Ground-state positivity for seven Pauli strings on four qubits

Each site has a spin ½ with Pauli matrices X, Y, Z, and a string is a product of these. Without a trial state, bound ⟨O⟩ from below in every ground state, for
  (a) H = −X₂ + X₃ + Z₃ + 2Z₁Y₄ + Z₂Z₃ + 2Z₂Y₃ − 2Y₃Z₄
    O = −Z₁Y₄
  (b) H = X₂ − X₃ − Z₃ − Z₁Y₄ − Z₂Z₃ − 2Z₂Y₃ − Y₃Z₄
    O = Z₂Y₃
  (c) H = 4X₂ + 3X₃ − 3Z₃ − 3Z₁Y₄ − 3Z₂Z₃ − 3Z₂Y₃ + 4Y₃Z₄
    O = −X₂
  (d) H = 2X₂ − X₃ + 3Z₃ − 3Z₁Y₄ + 3Z₂Z₃ − 3Z₂Y₃ − 3Y₃Z₄
    O = Y₃Z₄

Lower bounds are rounded down. Percentages come from the rounded numbers as printed.

(a) No operator A can lower a ground state's energy E₀, so ⟨A†[H, A]⟩ = ⟨A†(H − E₀)A⟩ ≥ 0. Write Re for the Hermitian part. Squares have nonnegative means in any state. Take
  A₁ = 3X₄ + 4iZ₁Z₄
    [H, A₁] = −12iZ₁Z₄ − 16X₄ − 12iY₃Y₄
    Re(A₁†[H, A₁]) = −96 − 100Z₁Y₄ + 36Y₃Z₄
  A₂ = 2Z₁Y₄ + 2Y₃Z₄ − 3iZ₁Y₃X₄
    A₂†A₂ = 17 − 12Y₃Z₄ + 12Z₁Y₄
Let W = Re(A₁†[H, A₁]) + 3A₂†A₂, and compare it with O term by term:
operator | coefficient in W | in 64·O
Z₁Y₄ | −100 + 3·12 = −64 | −64
Y₃Z₄ | 36 + 3·(−12) = 0 | 0
1 | −96 + 3·17 = −45 | 0
So 64·O = W + 45. As ⟨W⟩ ≥ 0, ⟨O⟩ ≥ 45/64 ≥ 0.7031.

Numerically (uncertified) the least mean is 0.827, of which the bound proves 85%.

(b) A commutator with H has mean 0 in any eigenstate. Take
  A₁ = 6Y₂ − 4iX₂Y₃ − 7iZ₂ + Y₂X₃ + Y₂Z₃
    [H, A₁] = 12iZ₂ − 30Y₂ + 2iZ₂X₃ + 2iZ₂Z₃ + (−8 + 12i)X₂Z₃ + 8X₂X₃ + 24iX₂Y₃ + 2iX₂ + 2iY₂Z₃Z₄ − 2iY₂X₃Z₄
    Re(A₁†[H, A₁]) = −360 − 286X₂ − 24X₂X₃ − 24X₂Z₃ − 12X₃ + 74Z₂Z₃ − 8Y₃ − 12Z₃ + 2Z₂X₃ + 64Y₂Z₃ + 280Z₂Y₃ + 24Z₂ + 4Y₃Z₄ − 64Y₂X₃ + 8Z₂X₃Z₄ + 8Z₂Z₃Z₄
  A₂ = 9 − 8Z₂Y₃ + 6X₂ + 3Z₃ + (−6 + 3i)Z₂Z₃ − 5iY₂Y₃
    A₂†A₂ = 260 − 84Z₂Y₃ + 188X₂ + 54Z₃ − 108Z₂Z₃ + 48X₃ + 36X₂Z₃ + 36Y₂Z₃ − 36Z₂ − 30Y₂X₃ + 30X₂X₃
  i[H, Y₂Y₃]/2 = −Z₂Y₃ + Y₂Z₃ − Y₂X₃ − 2X₂, whose mean is 0
  i[H, Z₂Z₃]/2 = Y₂Z₃ − Z₂Y₃ + 2X₃ + Z₂X₃Z₄, whose mean is 0
  i[H, Z₂X₃]/2 = Y₂X₃ + Z₂Y₃ + Y₃ − 2Z₃ − Z₂Z₃Z₄, whose mean is 0
Let W = 3Re(A₁†[H, A₁]) + 2A₂†A₂ − 234(i[H, Y₂Y₃]/2) − 30(i[H, Z₂Z₃]/2) + 24(i[H, Z₂X₃]/2):
operator | in W | in 960·O
Z₂Y₃ | 3·280 + 2·(−84) − 234·(−1) − 30·(−1) + 24 = 960 | 960
X₂ | 3·(−286) + 2·188 − 234·(−2) = −14 | 0
X₂X₃ | 3·(−24) + 2·30 = −12 | 0
X₂Z₃ | 3·(−24) + 2·36 = 0 | 0
X₃ | 3·(−12) + 2·48 − 30·2 = 0 | 0
Z₂Z₃ | 3·74 + 2·(−108) = 6 | 0
Y₃ | 3·(−8) + 24 = 0 | 0
Z₃ | 3·(−12) + 2·54 + 24·(−2) = 24 | 0
Z₂X₃ | 3·2 = 6 | 0
Y₂Z₃ | 3·64 + 2·36 − 234 − 30 = 0 | 0
Z₂ | 3·24 + 2·(−36) = 0 | 0
Y₃Z₄ | 3·4 = 12 | 0
Y₂X₃ | 3·(−64) + 2·(−30) − 234·(−1) + 24 = 6 | 0
Z₂X₃Z₄ | 3·8 − 30 = −6 | 0
Z₂Z₃Z₄ | 3·8 + 24·(−1) = 0 | 0
1 | 3·(−360) + 2·260 = −560 | 0
So 960·O = W + 560 + 14X₂ + 12X₂X₃ − 6Z₂Z₃ − 24Z₃ − 6Z₂X₃ − 12Y₃Z₄ − 6Y₂X₃ + 6Z₂X₃Z₄. As ⟨W⟩ ≥ 0 and no string's mean exceeds 1 in size, ⟨O⟩ ≥ (560 − 14 − 12 − 6 − 24 − 6 − 12 − 6 − 6)/960 = 79/160 ≥ 0.4937.

Numerically the least mean is 0.635, of which the bound proves 78%.

(c) Take
  A₁ = 3Z₂ + 2iY₂
    [H, A₁] = −24iY₂ − 16Z₂ − 12X₂Z₃ − 12X₂Y₃
    Re(A₁†[H, A₁]) = −96 − 104X₂ + 24Z₂Z₃ + 24Z₂Y₃
  A₂ = 6 − 5Z₂Z₃ − 5Z₂Y₃ − 4iY₂Z₃ − 4iY₂Y₃
    A₂†A₂ = 118 − 60Z₂Z₃ − 60Z₂Y₃ + 80X₂
Let W = 5Re(A₁†[H, A₁]) + 2A₂†A₂:
operator | in W | in 360·O
X₂ | 5·(−104) + 2·80 = −360 | −360
Z₂Z₃ | 5·24 + 2·(−60) = 0 | 0
Z₂Y₃ | 5·24 + 2·(−60) = 0 | 0
1 | 5·(−96) + 2·118 = −244 | 0
So 360·O = W + 244. Thus ⟨O⟩ ≥ 61/90 ≥ 0.6777.

Numerically the least mean is 0.815, of which the bound proves 83%.

(d) Take
  A₁ = 7Y₄ − 2iY₃X₄
    [H, A₁] = −4Z₃X₄ − 12X₃X₄ + 12Z₁Y₃Z₄ − 12Z₂X₃X₄ + 42iY₃X₄ − 12Y₄
    Re(A₁†[H, A₁]) = −168 + 8X₃ − 24Z₃ + 24Z₁Y₄ − 24Z₂Z₃ + 318Y₃Z₄
  A₂ = 6 − X₃ + 3Z₃ + 3Z₂Z₃ + iZ₁Y₃X₄
    A₂†A₂ = 56 − 12X₃ + 36Z₃ + 36Z₂Z₃ + 2Z₁Z₃X₄ + 18Z₂ + 6Z₁X₃X₄ + 6Z₁Z₂X₃X₄
  i[H, Z₁Y₃X₄]/2 = Z₁Z₃X₄ + 3Z₁X₃X₄ − 3Y₃Z₄ + 3Z₁Z₂X₃X₄ + 3Z₁Y₄, whose mean is 0
Let W = 3Re(A₁†[H, A₁]) + 2A₂†A₂ − 4(i[H, Z₁Y₃X₄]/2):
operator | in W | in 966·O
Y₃Z₄ | 3·318 − 4·(−3) = 966 | 966
X₃ | 3·8 + 2·(−12) = 0 | 0
Z₃ | 3·(−24) + 2·36 = 0 | 0
Z₁Y₄ | 3·24 − 4·3 = 60 | 0
Z₂Z₃ | 3·(−24) + 2·36 = 0 | 0
Z₁Z₃X₄ | 2·2 − 4 = 0 | 0
Z₂ | 2·18 = 36 | 0
Z₁X₃X₄ | 2·6 − 4·3 = 0 | 0
Z₁Z₂X₃X₄ | 2·6 − 4·3 = 0 | 0
1 | 3·(−168) + 2·56 = −392 | 0
So 966·O = W + 392 − 60Z₁Y₄ − 36Z₂. Thus ⟨O⟩ ≥ (392 − 60 − 36)/966 = 148/483 ≥ 0.3064.

Numerically the least mean is 0.408, of which the bound proves 75%.